Density-matrix bounds for the nitrite ion (NO₂⁻) as the orbital space grows

The model geometry is C2v, with these bond lengths in Å: each N–O 1.25. Angle: O1–N–O2 117°. H(M) is the Coulomb Hamiltonian of 6 electrons in the 3 highest filled orbitals of restricted Hartree–Fock/def2-SVP and the first M − 3 of their MP2 natural virtual orbitals, with 9 inner orbitals (5 a₁, 1 b₁, 3 b₂) kept full. This finite model is defined by its integrals in double precision, and its lower bounds say nothing about the continuum.

Orbitals (C2v labels; main atomic weights; outer means beyond the valence shells):
1 (b₂): nonbonding; O 2p 99%
2 (a₂): nonbonding π; O 2p 99%
3 (a₁): in-plane π*(N–O); O 2p 62%, N 2p 26%
4 (b₁): π*(N–O); N 2p 53%, O 2p 37%, non-valence 10%
5 (a₁): partly outer O p
6 (b₂): partly outer
7 (a₂), 8 (b₂): outer O p
9 (a₁): partly outer O p
10 (a₁): outer
11 (b₂), 12 (a₂), 13 (a₁), 14 (b₁): outer O d
15 (b₁): outer O p

E(M) is its lowest singlet eigenvalue, in millihartree (mEh) from the Hartree–Fock determinant Φ, at −203.8989 hartree. How tight are the lower bounds at M = 4, 5, 6, 9, 10, 13 and 15, and does a bound for one space hold in the next?

Energy bounds are rounded outwards (lower ones down, upper ones up), and the tabulated MP2, CCSD and CCSD(T) energies towards E. The gaps and percentages that follow come from the printed numbers, and are rounded up where marked ≤.

⟨H⟩ is linear in the one- and two-electron density matrices (the moments), so its minimum under conditions that every state obeys is a lower bound, here certified in interval arithmetic. The minimizing moments are called the optimum. With annihilators a, occupations n = a†a and their total N, ⟨B†B⟩ ≥ 0 for any linear combination B of monomials aa (D), a†a† (Q) or a†a (G). For aaa (T1) or a†aa (T2), the three-electron terms cancel in ⟨B†B + BB†⟩ ≥ 0. The moments are spin-invariant, and obey the sum rules ⟨X(N − 6)⟩ = ⟨XS_z⟩ = 0 for X = 1 or a†a.

The MP2 occupations of orbitals 4 to 15 are 0.036, 0.013, 0.012, 0.0033, 0.0027, 0.0026, 0.0015, 0.0012, 0.0012, 0.0011, 0.0011, 0.0010. Full CI gives the trial states Ψ, which are numerically exact.
M | determinants | totally symmetric singlet functions | distinct moments | E ≤
4 | C(4,3)² = 16 | 4 | 32 | −24.2541
5 | C(5,3)² = 100 | 17 | 64 | −42.7977
6 | C(6,3)² = 400 | 52 | 117 | −61.8425
9 | C(9,3)² = 7,056 | 666 | 492 | −80.1908
10 | C(10,3)² = 14,400 | 1,294 | 737 | −82.4724
13 | C(13,3)² = 81,796 | 6,653 | 1,988 | −92.13
15 | C(15,3)² = 207,025 | 16,093 | 3,375 | −99.18

Lower bounds, each with its gap over the correlation energy −E(M) and its seconds (– was not run):
M | DQ | DQG | DQG+T1 | DQG+T1+T2
4 | −24.2542 (≤ 0.00042%, 0.01) | −24.2542 (≤ 0.00042%, 0.02) | −24.2542 (≤ 0.00042%, 0.02) | −24.2542 (≤ 0.00042%, 0.03)
5 | −125.9 (194%, 0.01) | −43.741 (2.2%, 0.03) | −43.346 (1.3%, 0.04) | −42.8095 (0.028%, 0.09)
6 | −324 (424%, 0.02) | −63.94 (3.4%, 0.03) | −63.004 (1.9%, 0.06) | −61.9402 (0.16%, 0.2)
9 | −509 (535%, 0.1) | −84.98 (6.0%, 0.2) | −83.98 (4.7%, 0.5) | −80.3591 (0.21%, 3.8)
10 | −517 (527%, 0.2) | −87.32 (5.9%, 0.4) | −86.50 (4.9%, 1.0) | −82.6507 (0.22%, 9.3)
13 | −549 (496%, 2.4) | −99.45 (7.9%, 3.5) | −98.80 (7.2%, 8.7) | –
15 | −566 (471%, 9.5) | −105.83 (6.7%, 14) | −105.39 (6.3%, 36) | –
At M = 4 there are only two holes, for which Q is exact.

At M = 5 (moments are uncertified), the DQG optimum violates T1, for example on orbitals 1 [nonbonding], 2 [nonbonding π], 3 [in-plane π*(N–O)], 4 [π*(N–O)] and 5 [partly outer O p]. Take B₁ = a₅↑a₄↑a₂↓ and B₂ = a₅↑a₃↓a₁↑ (braces are anticommutators).
rounded mean of | Ψ | DQG
{B₁†, B₁} = n₂↓n₄↑n₅↑ + (1−n₂↓)(1−n₄↑)(1−n₅↑) = 1 − n₂↓ − n₄↑ − n₅↑ + n₂↓n₄↑ + n₂↓n₅↑ + n₄↑n₅↑ | 0.00328 | 0.00366
{B₂†, B₂} = n₁↑n₃↓n₅↑ + (1−n₁↑)(1−n₃↓)(1−n₅↑) | 0.00020 | 0.00004
{B₁†, B₂} = [n₅↑ + (1−n₅↑)]a†₂↓a†₄↑a₃↓a₁↑ = a†₂↓a†₄↑a₃↓a₁↑ | −0.00007 | −0.00093
In the last column the cross term's size exceeds the Cauchy–Schwarz limit √(0.00366×0.00004) = 0.00038. For B = B₁ + 3B₂, ⟨B†B + BB†⟩ = 0.00366 + 9×0.00004 − 6×0.00093 = −0.00156, against 0.00466 in Ψ. Alone, this 2×2 block gives E ≥ −43.721, closing 2.1% of the gap.

At M = 5, the DQG optimum violates T2, for example on orbitals 1 [nonbonding], 3 [in-plane π*(N–O)] and 5 [partly outer O p]. Take B₁ = a†₁↓a₅↑a₃↑ and B₂ = a†₃↓a₅↑a₁↑.
rounded mean of | Ψ | DQG
{B₁†, B₁} = (1−n₁↓)n₃↑n₅↑ + n₁↓(1−n₃↑)(1−n₅↑) = n₁↓ − n₁↓n₃↑ − n₁↓n₅↑ + n₃↑n₅↑ | 0.00250 | 0.00237
{B₂†, B₂} = n₁↑(1−n₃↓)n₅↑ + (1−n₁↑)n₃↓(1−n₅↑) | 0.00024 | 0.00016
{B₁†, B₂} = −[n₅↑ + (1−n₅↑)]a†₃↑a†₃↓a₁↓a₁↑ = −a†₃↑a†₃↓a₁↓a₁↑ | −0.00066 | −0.00099
In the last column the cross term's size exceeds the Cauchy–Schwarz limit √(0.00237×0.00016) = 0.00062. For B = B₁ + 2B₂, ⟨B†B + BB†⟩ = 0.00237 + 4×0.00016 − 4×0.00099 = −0.00095, against 0.00082 in Ψ. Alone, this 2×2 block gives E ≥ −43.719, closing 2.3% of the gap.

At M = 6, the DQG optimum violates T1, for example on orbitals 3 [in-plane π*(N–O)], 4 [π*(N–O)] and 6 [partly outer]. For B = a₆↑a₄↓a₃↑, {B†, B} = n₃↑n₄↓n₆↑ + (1−n₃↑)(1−n₄↓)(1−n₆↑) = 1 − n₃↑ − n₄↓ − n₆↑ + n₃↑n₄↓ + n₃↑n₆↑ + n₄↓n₆↑ has the mean 0.0004 in Ψ, but −0.0011 in that optimum. Alone, this inequality gives E ≥ −63.836, closing 5.0% of the gap.

At M = 6, the DQG optimum violates T2, for example on orbitals 2 [nonbonding π], 3 [in-plane π*(N–O)] and 6 [partly outer]. Take B₁ = a†₃↓a₆↑a₂↑ and B₂ = a†₂↓a₆↑a₃↑.
rounded mean of | Ψ | DQG
{B₁†, B₁} = n₂↑(1−n₃↓)n₆↑ + (1−n₂↑)n₃↓(1−n₆↑) = n₃↓ − n₂↑n₃↓ + n₂↑n₆↑ − n₃↓n₆↑ | 0.0212 | 0.0227
{B₂†, B₂} = (1−n₂↓)n₃↑n₆↑ + n₂↓(1−n₃↑)(1−n₆↑) | 0.0011 | −0.0002
{B₁†, B₂} = −[n₆↑ + (1−n₆↑)]a†₂↑a†₂↓a₃↓a₃↑ = −a†₂↑a†₂↓a₃↓a₃↑ | −0.0037 | −0.0054
The last column's −0.0002 for B₂ is already impossible, and the cross term makes it worse. For B = B₁ + 3B₂, ⟨B†B + BB†⟩ = 0.0227 − 9×0.0002 − 6×0.0054 = −0.0115, against 0.0089 in Ψ. Alone, this 2×2 block gives E ≥ −63.800, closing 6.7% of the gap.

The best bounds enclose the fall in E at each step. The last two columns name the first trial state that lies below the smaller space's lower bound.
step | at least | at most | undercuts DQG | undercuts DQ
4 → 5 | −24.2542 − (−42.7977) = 18.5435 | −24.2541 − (−42.8095) = 18.5554 | M = 5 | M = 5
5 → 6 | −42.8095 − (−61.8425) = 19.033 | −42.7977 − (−61.9402) = 19.1425 | M = 6 | none here
6 → 9 | −61.9402 − (−80.1908) = 18.2506 | −61.8425 − (−80.3591) = 18.5166 | M = 9 | none here
9 → 10 | −80.3591 − (−82.4724) = 2.1133 | −80.1908 − (−82.6507) = 2.4599 | M = 13 | none here
10 → 13 | −82.6507 − (−92.13) = 9.4793 | −82.4724 − (−98.80) = 16.3276 | M = 13 | none here
13 → 15 | −98.80 − (−99.18) = 0.38 | −92.13 − (−105.39) = 13.26 | none here | none here
So a bound does not carry over: the best one for M = 4, 5, 6, 9, 10 or 13 is provably false in the next space.

Floating-point approximations, and the side of E(M) on which the bounds put them:
M | MP2 | CCSD | CCSD(T)
4 | −15.2 above | −24.2542 undecided | −24.2542 undecided
5 | −35.2 above | −42.603 above | −42.708 above
6 | −56.7 above | −61.41 above | −61.57 above
9 | −71.6 above | −78.57 above | −80.007 above
10 | −73.6 above | −80.75 above | −82.279 above
13 | −82.8 above | −90.23 above | −91.93 above
15 | −89.2 above | −96.8 above | −98.95 above
With all 30 virtual orbitals, MP2 gives −107.0.